Casimir bounds for V₇ as a gyroelongated triangular pyramid

Sites 1, 2, 3, 7 are V⁴⁺ (s = 1/2); sites 4, 5, 6 are V³⁺ (s = 1). H = Σ J Sᵢ·Sⱼ over 15 bonds (model values, cm⁻¹):
J = 200 on 1–2, 1–3, 2–3
J = 60 on 1–4, 2–5, 3–6
J = 40 on 1–5, 1–7, 2–6, 2–7, 3–4, 3–7
J = 10 on 4–5, 4–6, 5–6
Bound E₀, the lowest of its 432 energies, by splitting H into solvable pieces.

Bounds are rounded outwards (lower ones down, upper ones up). Gaps, the slack and its shares come from the printed numbers.

If H is a sum of pieces, E₀ is at least the sum of their lowest eigenvalues. S(A) sums the spins on the sites A, so S(A)² = Σ s(s+1) + 2Σ Sᵢ·Sⱼ. Two such spins of sizes a and b, coupled to c (written a ⊗ b → c), have S(A)·S(B) = [c(c+1) − a(a+1) − b(b+1)]/2. Images are under the 3 symmetries generated by (1 2 3)(4 5 6).

Minimizing each bond, E₀ ≥ −3×200×(1/2)×(1/2 + 1) − 3×60×(1/2)×(1 + 1) − 3×40×(1/2)×(1 + 1) − 3×40×(1/2)×(1/2 + 1) − 3×10×1×(1 + 1) = −900. That would need S₁·S(2,3,4,5,7) = −3×0.75 − 2×1 = −4.25, below its minimum −2.25.

A star is a site with some of its neighbours. A linear program shares the couplings among stars:
  40 S₁·S(2,3,5,7) ≥ −40×(1/2)×(5/2 + 1) = −70; likewise S₂·S(1,3,6,7) and S₃·S(1,2,4,7)
  60 S₁·S(2,3,4) ≥ −60×(1/2)×(2 + 1) = −90; likewise S₂·S(1,3,5) and S₃·S(1,2,6)
  5 S₄·S(5,6) ≥ −5×1×(2 + 1) = −15; likewise S₅·S(4,6) and S₆·S(4,5)
Pairs in several pieces get their full J: 2×60 + 2×40 = 200 on 1–2; 2×5 = 10 on 4–5 (and pairs equivalent by symmetry). So E₀ ≥ −3×70 − 3×90 − 3×15 = −525. No weights do better: ⟨Sᵢ·Sⱼ⟩ = −0.5 on 1–2, 1–3, 1–4, 1–5, 2–3, 2–5, 2–6, 3–4, 3–6; −0.25 on 1–7, 2–7, 3–7; −1.5 on 4–5, 4–6, 5–6 obeys all such inequalities at this energy. But it makes S(4,5,6)² = 6 + 2×(−3×1.5) = −3, below its minimum 0.

Adding triangles and tetrahedra:
  20 S₁·S(2,3,4) ≥ −20×(1/2)×(2 + 1) = −30; likewise S₂·S(1,3,5) and S₃·S(1,2,6)
  20 S(1,2,3,7)² ≥ 0
  45 S(1,2,3)² ≥ 45×(1/2)×(3/2) = 33.75
  15 S(1,2,5)² ≥ 0; likewise S(1,3,4)² and S(2,3,6)²
  5 S(1,4,5)² ≥ 5×(1/2)×(3/2) = 3.75; likewise S(2,5,6)² and S(3,4,6)²
Pairs in several pieces get their full J: 90 + 40 + 30 + 2×20 = 200 on 1–2; 30 + 20 + 10 = 60 on 1–4; 30 + 10 = 40 on 1–5 (and pairs equivalent by symmetry). Subtract the squares' s(s+1) terms, 320×0.75 + 75×2 = 390. So E₀ ≥ −3×30 + 33.75 + 3×3.75 − 390 = −435. Bicliques such as S(1,6)·S(2,3,4,5) gain nothing.

S(A)², S(B)² and S(A)·S(B) commute, so mixed pieces are solvable too, bonded or not:
  5 S(1,2,3)·S(4,5,6,7) + 15.5 S(1,2,3)² + 0.5 S(4,5,6,7)² is least at 1/2 ⊗ 5/2 → 2: 5×(−1.75) + 15.5×0.75 + 0.5×8.75 = 7.25
  2 S(1,6)·S(2,3,4,5) − 7 S(1,6)² + S(2,3,4,5)² is least at 3/2 ⊗ 2 → 1/2: 2×(−4.5) − 7×3.75 + 6 = −29.25 [3 images]
  25 S₁·S(2,3,4,7) + 2.5 S(2,3,4,7)² is least at 1/2 ⊗ 5/2 → 2: 25×(−1.75) + 2.5×8.75 = −21.875 [3 images]
  24 S(1,2)·S(3,5) + 30 S(1,2)² is least at 1 ⊗ 3/2 → 1/2: 24×(−2.5) + 30×2 = 0 [3 images]
  −6 S₇·S(4,5,6) + 1.5 S(4,5,6)² is least at 1/2 ⊗ 1 → 3/2: −6×0.5 + 1.5×2 = 0
Pairs in several pieces get their full J: 60 + 31 + 2×25 + 2×24 + 5 + 3×2 = 200 on 1–2; 25 + 24 + 5 + 3×2 = 60 on 1–4; 24 + 2×5 + 3×2 = 40 on 1–5; 2×5 + 2×2 − 14 = 0 on 1–6; 25 + 3×5 = 40 on 1–7; 3 + 3×2 + 1 = 10 on 4–5; 5 + 1 − 6 = 0 on 4–7 (and pairs equivalent by symmetry). Subtract the squares' s(s+1) terms, 234.5×0.75 − 1.5×2 = 172.875. So E₀ ≥ 7.25 − 3×29.25 − 3×21.875 − 172.875 = −319.

Any state's mean energy bounds E₀ from above. A collinear state with 2, 3, 4 down frustrates 1–5, 1–7, 2–3, 3–4, 5–6 and gives −2×50 − 3×30 − 20 − 4×10 + 2×10 + 2×20 + 50 = −140. In a coupled state Sᵢ acts as gᵢS(A) (projection theorem), with g = 1 at first. Joining A to B adds the energy K times the product S(A)·S(B), where K = Σ J gᵢgⱼ over the bonds between them:
  Align S(1,6) to 3/2: g = 1/3 for s = 1/2 and 2/3 for s = 1.
  Align S(2,4) to 3/2: g = 1/3 for s = 1/2 and 2/3 for s = 1.
  Align S(3,5,7) to 2: g = 1/4 for s = 1/2 and 1/2 for s = 1, inner bonds 40×0.25 = 10.
  S(2,4) with S(3,5,7), 3/2 ⊗ 2 → 3/2: product (3.75 − 3.75 − 6)/2 = −3, K = 200×(1/4)×(1/3) + 60×(1/3)×(1/2) + 40×(1/4)×(1/3) + 40×(1/4)×(2/3) + 10×(1/2)×(2/3) = 40, energy −120; g scales by (3.75 − 3)/3.75 = 1/5 and 4/5.
  S(1,6) with S(2,3,4,5,7), 3/2 ⊗ 3/2 → 0: product (0 − 3.75 − 3.75)/2 = −3.75, K = 376/9, energy −470/3.
So E₀ ≤ 10 − 120 − 470/3 = −800/3, with S = 0.

method | certified E₀ | relative gap to −287.89
15 bonds | ≥ −900.00 | 213%
+ 115 stars | ≥ −525.00 | 82%
+ 12 triangles and tetrahedra | ≥ −435.00 | 51%
+ 39 bicliques | ≥ −435.00 | 51%
11 pieces as above | ≥ −319.00 | 11%
best mixed pieces found (<0.1 s) | ≥ −318.49 | 11%
SDP, ⟨O†O⟩ ≥ 0 for O linear in the spins (7 moments, <0.1 s) | ≥ −452.85 | 57%
SDP, O quadratic (58 moments, <0.1 s) | ≥ −297.53 | 3.3%
collinear | ≤ −140.00 | 51%
coupled | ≤ −266.66 | 7.4%
diagonalization (blocks ≤ 30, <0.1 s) | −287.90 to −287.89 | 0

Uncertified ⟨Sᵢ·Sⱼ⟩, averaged over images, in one of the degenerate ground states (coupled state in brackets): −0.234 (−0.194) on 1–2, −0.614 (−0.389) on 1–4, −0.075 (−0.389) on 1–5, −0.056 (−0.083) on 1–7, −0.696 (−0.778) on 4–5. The last split's slack, −287.89 + 319 = 31.11, divides among its pieces by how far their means in that state (from unrounded correlations) exceed their minima:
piece | mean | minimum | share with images
25 S₁·S(2,3,4,7) + 2.5 S(2,3,4,7)² | −17.44 | −21.875 | 43%
24 S(1,2)·S(3,5) + 30 S(1,2)² | 3.14 | 0 | 30%
2 S(1,6)·S(2,3,4,5) − 7 S(1,6)² + S(2,3,4,5)² | −27.26 | −29.25 | 19%
5 S(1,2,3)·S(4,5,6,7) + 15.5 S(1,2,3)² + 0.5 S(4,5,6,7)² | 9.3 | 7.25 | 7%
−6 S₇·S(4,5,6) + 1.5 S(4,5,6)² | 0.41 | 0 | 1%

Diagonalization finds S = 1 for the ground state, not the coupled state's 0. It puts other total spins, led by 0, above −284.48, so at least 3.41 cm⁻¹ higher.